Relaxation rate of a kinetically constrained spin chain

In equilibrium the sites of an infinite chain independently hold 0 or 1, with probabilities 1/3 and 2/3. Site i is redrawn at rate 1 in the surroundings ·00, ·10, ·11 (the dot is site i), and is frozen otherwise. Bound the generator's gap Δ.

All bounds are rounded outwards (lower ones down, upper ones up). The percentage width comes from the printed bounds, as does the percentage after “at least”, which is rounded down.

Minus the generator is H = Σhᵢ, where hᵢ = g(1 − average over site i), and the rate g depends on the context, which is written with a dot for that site. A site with 11 on its right is always mobile, so that string can spread to free any site, and only constants are invariant.

On 2 free sites (in parentheses) between fixed ones, the nonzero blocks of H are
(00,01,10,11)00: [[4,−2,−2,0], [−1,3,0,−2], [−1,0,3,−2], [0,−1,−1,2]]/3, eigenvalues 0, 1 (×2), 2
(00,10)01 (and 1 more with this spectrum): [[2,−2], [−1,1]]/3, eigenvalues 0, 1
(00,01,10,11)10 (and 1 more with this spectrum): [[2,−2,0,0], [−1,3,0,−2], [0,0,2,−2], [0,−1,−1,2]]/3, characteristic polynomial x(x − 1)(3x² − 6x + 2), eigenvalues 0, (3 − √3)/3, 1, (3 + √3)/3

On 3 free sites, the slowest blocks of H are
(000,001,010,011,100,101,110,111)00: [[6,−2,−2,0,−2,0,0,0], [−1,3,0,−2,0,0,0,0], [−1,0,5,−2,0,0,−2,0], [0,−1,−1,4,0,0,0,−2], [−1,0,0,0,5,−2,−2,0], [0,0,0,0,−1,3,0,−2], [0,0,−1,0,−1,0,4,−2], [0,0,0,−1,0,−1,−1,3]]/3, characteristic polynomial x(x − 1)²(x − 2)²(9x³ − 45x² + 63x − 23), eigenvalues 0, 0.572, 1 (×2), 1.55, 2 (×2), …
(000,001,010,011,100,101,110,111)10 (and 1 more with this spectrum): [[4,−2,0,0,−2,0,0,0], [−1,3,0,−2,0,0,0,0], [0,0,4,−2,0,0,−2,0], [0,−1,−1,4,0,0,0,−2], [−1,0,0,0,3,−2,0,0], [0,0,0,0,−1,3,0,−2], [0,0,−1,0,0,0,3,−2], [0,0,0,−1,0,−1,−1,3]]/3, characteristic polynomial x(x − 1)(3x² − 6x + 2)(27x⁴ − 162x³ + 342x² − 294x + 83), eigenvalues 0, (3 − √3)/3, 0.556, 1, 1.30, …
(001,011,101,111)01: [[2,−2,0,0], [−1,3,0,−2], [0,0,2,−2], [0,−1,−1,2]]/3, characteristic polynomial x(x − 1)(3x² − 6x + 2), eigenvalues 0, (3 − √3)/3, 1, (3 + √3)/3

A short certificate, checked exactly, is M = 0.52{h₁,h₂} + 0.48{h₂,h₃} + {h₁,h₃} + ΣᵢΣ_P aᵢ(P) Pᵢ ≥ 0, where h = ΣP, with one projector P for each context:
context | a₁, a₂, a₃ | 1 − Σa
·00 | 0.8, 0.01, 0.01 | 0.18
·10 | 0.1, 0.5, 0.22 | 0.18
·11 | 0.25, 0.35, 0.22 | 0.18
The anticommutators have total weight 1 at each distance up to 2, as in H², and farther terms commute and have products ≥ 0. So the translates of M add up to at most H² − 0.18H, and Δ ≥ 0.18.

Upper bounds. A test function Σₓe^(ikx)uₓ gives Δ ≤ f/S, its Dirichlet form over its variance, per site. Below, [w] is 1 where the string w occurs and 0 elsewhere. For u = [10] at k = π, f sums probability × rate × |change|² over one direction of each move that contributes: 0(1→0)00 2/81 × 1/3 × 1; 1(1→0)00 4/81 × 1/3 × 4; 1(1→0)1 8/27 × 1/3 × 1. S is the Fourier sum of the covariances at all distances, and both come from unrounded values. The best few distinct bounds from each length of string, with k the best multiple of π/2 or π/3 for each u:
u | mean | covariance at distance 0, 1, … | k | S | f | Δ ≤
[0] | 1/3 | 2/9 | 0 | 2/9 | 14/81 | 7/9
[00] | 1/9 | 8/81, 2/81 | 0 | 4/27 | 8/81 | 2/3
[10] | 2/9 | 14/81, −4/81 | π | 22/81 | 14/81 | 7/11
[001] | 2/27 | 50/729, −4/729, −4/729 | π/3 | 50/729 | 38/729 | 19/25
[101] | 4/27 | 92/729, −16/729, 8/729 | π | 140/729 | 100/729 | 5/7
[0011] | 4/81 | 308/6561, −16/6561, −16/6561, −16/6561 | π/3 | 340/6561 | 112/2187 | 84/85
[10101] | 8/243 | 0.0318, −64/59049, 368/59049, −64/59049, … | π | 2936/59049 | 136/2187 | 459/367
[111010] | 16/729 | 0.0215, −0.000482, −0.000482, −0.000482, … | π | 0.02243 | 0.03610 | 1.61
Optimizing u on 2, 3, 7, 9 sites (2, 4, 64, 256 parameters, 0.3 s) gives Δ ≤ 0.6362, 0.551, 0.538599, 0.538595.

Lower bounds. Let εₘ be the least nonzero level of m consecutive terms with the worst fixed boundary. Terms more than 2 apart commute, so their products are ≥ 0, and ‖h‖ ≤ 1. Squaring the block and adding its translates, as Knabe did, then gives Δ ≥ (mεₘ − 2²)/(m − 2), which no length below makes positive. More flexibly, a semidefinite program makes Σᵢⱼhᵢhⱼ/(m − |i − j|) − γΣhᵢ/m + Y⊗1 − 1⊗Y ≥ 0 on the block, where Y acts on the excited states of m − 1 terms, within each class of strings that they connect. Over all translates Y cancels and only distant products are missing, so H² ≥ γH and Δ ≥ γ.
m | largest matrix | εₘ ≥ | that boundary | unknowns in Y | γ | seconds
3 | 8 | 0.4226 | …10 | 20 | 0.451 | 0.03
4 | 16 | 0.4226 | …10 | 96 | 0.525 | 0.03
5 | 32 | 0.4226 | …10 | 416 | 0.5374 | 0.09
6 | 64 | 0.4226 | …10 | 1728 | 0.53848 | 1
7 | 128 | 0.4226 | …10 | 7040 | 0.538586 | 56
8 | 256 | 0.4226 | …10 | – | not run | 0.2

What mattered at m = 6. Each version of that inequality is limited by a worst block state (uncertified), whose products at distance 0, 1, … add up to about the best γ, in units of its energy. With Y = 0 it has ≈0, ≈0, ≈0, 17, 50, 33% of its energy on successive terms (averaged over degenerate states), whereas Y forces equal shares.
version | % of its energy in the leading contexts | products by distance | γ
Y = 0 | ·11: 67, ·10: 33 | 1.000, −0.693, ≈0, ≈0, ≈0, ≈0 | 0.307
no products beyond distance 2 | ·11: 68, ·10: 20, ·00: 12 | 1.000, −0.403, −0.110 | 0.487
full | ·11: 63, ·10: 21, ·00: 16 | 1.000, −0.346, −0.135, 0.016, 0.003, 0.0002 | 0.53848

So 0.538586 ≤ Δ ≤ 0.538595, a width of 0.0017% of the upper bound. The level ε₈ ≤ 0.4227, with ≈0, ≈0, ≈0, ≈0, ≈0, 17, 50, 33% of its energy on successive terms (averaged over its degenerate states), lies at least 21% below Δ: the ends put it inside the bulk gap.